Quantum energy of a crystal with the body-centred cubic structure at T = 1/4

An infinite crystal has lattice vectors (−1, 1, 1), (1, −1, 1) and (1, 1, −1), with A of mass 1 at (0, 0, 0). Each pair along a unit vector n has energy ½κ(n·(u − u′))² in its displacements, with κ = 4 at distance √3 and κ = 1 at distance 2. With ħ and Boltzmann's constant 1, bound W, the excess of the quantum over the classical mean energy per mode.

Bounds are rounded outwards (lower ones down, upper ones up), and the gaps between them come from the printed numbers.

W is the mean of g = T(y coth y − 1), y = 2√x, over the eigenvalues x = ω² of D, the matrix of force constants. As a sum of 2Tx/(x + ν²) over Matsubara frequencies ν, g(x) has derivatives of alternating sign. Since (a − b)² ≤ 2a² + 2b² for each spring, x is at most twice the highest ω² of one atom with the rest clamped, so x ≤ 76/3.

Each site has eight springs of 4 and six springs of 1, so its own block of D has eigenvalues 38/3, 38/3, 38/3 and it adds to tr D² 3×(38/3)² + 8×16 + 6×1 = 1846/3.

For k = 0, 1, …, the moments mₖ = ⟨xᵏ⟩ begin 1, 38/3, 1846/9, 101852/27, 669814/9, 372056308/243. The means of (76/3 − x)xᵏ begin 38/3, 1042/9, 38444/27, 1712426/81, 86096468/243, 4683201332/729.

A Gauss, Radau or Lobatto rule replaces the spectrum by a few weighted nodes with the same moments up to order K, fixing none, one or both ends of x's range as nodes. The others are the roots of a polynomial that is orthogonal under the weight which vanishes at those ends. The rule integrates a Hermite interpolant of g, whose remainder has one sign, so rules with a node at 0 give lower bounds and the others upper bounds.
K = 1: Lobatto gives (1/2) g(0) + (1/2) g(76/3), so W ≥ 1.133.
   Gauss gives g(38/3), so W ≤ 1.530.
K = 2: Radau gives (201/923) g(0) + (722/923) g(923/57), so W ≥ 1.378.
   Radau gives (722/923) g(521/57) + (201/923) g(76/3) ≈ 0.987 + 0.494, so W ≤ 1.481.
K = 3: Lobatto gives 0.1284 g(0) + 0.72222 g(12.298) + 0.1494 g(76/3) ≈ 0 + 1.0858 + 0.3386, so W ≥ 1.424.
   Gauss, from the roots of 603x² − 15852x + 77110, gives 0.5356 g(6.444) + 0.4644 g(19.84) ≈ 0.5460 + 0.9182, so W ≤ 1.465.
K = 4: Radau, from the roots of x² − 29.581x + 181.19, gives 0.06407 g(0) + 0.5639 g(8.661) + 0.37202 g(20.920) ≈ 0 + 0.6888 + 0.7578, so W ≥ 1.446.
   Radau, from the roots of 843993x² − 18760155x + 76601689, gives 0.4271 g(5.390) + 0.4884 g(16.84) + 0.08451 g(76/3) ≈ 0.389 + 0.880 + 0.192, so W ≤ 1.461.

Gaps are relative to the last row's midpoint, W ≈ 1.46, and some odd K are skipped.
K | W ≥ | W ≤ | gap/W
5 | 1.4517 | 1.4584 | 0.46%
6 | 1.4548 | 1.4578 | 0.21%
7 | 1.4557 | 1.4573 | 0.11%
8 | 1.45631 | 1.45704 | 0.050%
10 | 1.45666 | 1.45686 | 0.014%
12 | 1.456752 | 1.456807 | 0.0038%
These rules and 12 exact moments took 0.2 s. The Wigner–Kirkwood series begins 38/9 − 7384/405 + 3259264/25515 − 42868096/42525 ≈ −894.3, with growing terms. At K = 8, knowing only x ≤ 152/3 gives W ≤ 1.45717, and having no ceiling W ≤ 1.45725, which multiply the gap by 1.2 and 1.3.

The derivatives of √x alternate too, so the K = 12 rules put the zero-point energy per mode at 1.7052 ≤ ⟨ω⟩/2 ≤ 1.7063.